Ground-state phase diagram of the 4-state Potts model on the square lattice

The infinite square lattice consists of the integer points (x, y), with metric R² = x² + y². Each site has one of 4 colours s, and H = Σ J δ(sᵢ, sⱼ), counting each pair once, with couplings labelled by symmetry class.

class | R² | example | pairs per site
1 | 1 | (0,0) to (1,0) | 2
3 | 4 | (0,0) to (2,0) | 2
5 | 8 | (0,0) to (2,2) | 2

Bound the ground-state energy per site, E₀, for all real J₁, J₃ and J₅.

With spatial averages P = ⟨δ(sᵢ, sⱼ)⟩, the energy per site is E = 2J₁P₁ + 2J₃P₃ + 2J₅P₅. An inequality that holds in every state of a small cluster can be averaged over all the cluster's symmetry images. That makes it a linear constraint on these moments in any configuration, periodic or not. Below, a, b, c, … are the values on a cluster's sites, in order, and brackets give the classes of their pairs.

On the straight row a (0,0), b (1,0), c (2,0) [ab, bc in class 1; ac in 3], weights 1, −1, 1 give ⟨Σ N²⟩ = 3 − 4P₁ + 2P₃ ≥ 1, or L₁ = 1 − 2P₁ + P₃ ≥ 0. Here N is the total weight of the sites of one colour, and 4 integers with a given sum have the least Σ N² when as equal as possible.
On the right triangle a (0,0), b (2,0), c (0,2) [ab, ac in 3; bc in 5], weights −1, 1, 1 give ⟨Σ N²⟩ = 3 − 4P₃ + 2P₅ ≥ 1, or L₂ = 1 − 2P₃ + P₅ ≥ 0.

These, with the obvious P₁ ≥ 0, P₃ ≥ 0, P₅ ≥ 0 and 1 − P₅ ≥ 0, enclose a polytope with 8 vertices. As E is linear, its least value at a vertex bounds E₀ from below.

vertex | k with Lₖ = 0 | P₁ | P₃ | P₅ | E
I | 1, 2 | 1 | 1 | 1 | 2J₁ + 2J₃ + 2J₅
II | 2 | 0 | 1 | 1 | 2J₃ + 2J₅
III | 1, 2 | 3/4 | 1/2 | 0 | (3J₁ + 2J₃)/2
IV | 1 | 1/2 | 0 | 1 | J₁ + 2J₅
V | 2 | 0 | 1/2 | 0 | J₃
VI | – | 0 | 0 | 1 | 2J₅
VII | – | 0 | 0 | 0 | 0
VIII | 1 | 1/2 | 0 | 0 | J₁

Periodic structures realize these:
I: colour 1 everywhere.
II: colour 1 where x + y ≡ 0 mod 2; otherwise colour 2 (2-site √2×√2 cell).
III: colour 1 where y ≡ 0, 1 mod 4; otherwise colour 2 (4-site cell).
IV: colour 1 where x − y ≡ 0, 1 mod 4; otherwise colour 2 (4-site cell).
V: colour 1 where 2x + y ≡ 0 mod 4; colour 2 for 2; colour 3 for 1; otherwise colour 4 (4-site cell).
VI: colour 1 where x − y ≡ 0 mod 4; colour 2 for 2; colour 3 for 3; otherwise colour 4 (4-site cell).
VII: colour 1 where 2x − y ≡ 0, 3 mod 8; colour 2 for 1, 6; colour 3 for 2, 5; otherwise colour 4 (8-site cell).
VIII: colour 1 at (0,0), (3,0), (0,3), (3,3); colour 2 at (0,1), (3,1), (0,2), (3,2); colour 3 at (1,0), (2,0), (1,1), (2,1); otherwise colour 4, with periods (4,0), (0,4) (16-site 4×4 cell).

As all 8 are realized, the bound is always exact. A realized vertex is a ground state wherever no adjacent vertex (in brackets) is lower, for example:
II: J₁ ≥ 0 (I), J₃ + 2J₅ ≤ 0 (V), J₃ ≤ 0 (VI).
III: J₁ + 2J₃ + 4J₅ ≥ 0 (I), J₁ ≤ 0 (V), J₁ + 2J₃ ≤ 0 (VIII).
IV: J₁ + 2J₃ ≥ 0 (I), J₁ ≤ 0 (VI), J₅ ≤ 0 (VIII).
V: J₃ + 2J₅ ≥ 0 (II), J₁ ≥ 0 (III), J₃ ≤ 0 (VII).
VI: J₃ ≥ 0 (II), J₁ ≥ 0 (IV), J₅ ≤ 0 (VII).
VII: J₃ ≥ 0 (V), J₅ ≥ 0 (VI), J₁ ≥ 0 (VIII).
VIII: J₁ + 2J₃ ≥ 0 (III), J₅ ≥ 0 (IV), J₁ ≤ 0 (VII).

The last table starts from the box in which each moment has its own range, and admits the Lₖ by cluster size. It counts the region's vertices and those that a structure realizes. The searches whose results were kept took 0.02 s, with candidate clusters and inequalities already listed.

inequalities | vertices | realized | relative volume
none | 8 | 4 | 1.92
up to 3 sites | 8 | 8 | 1.00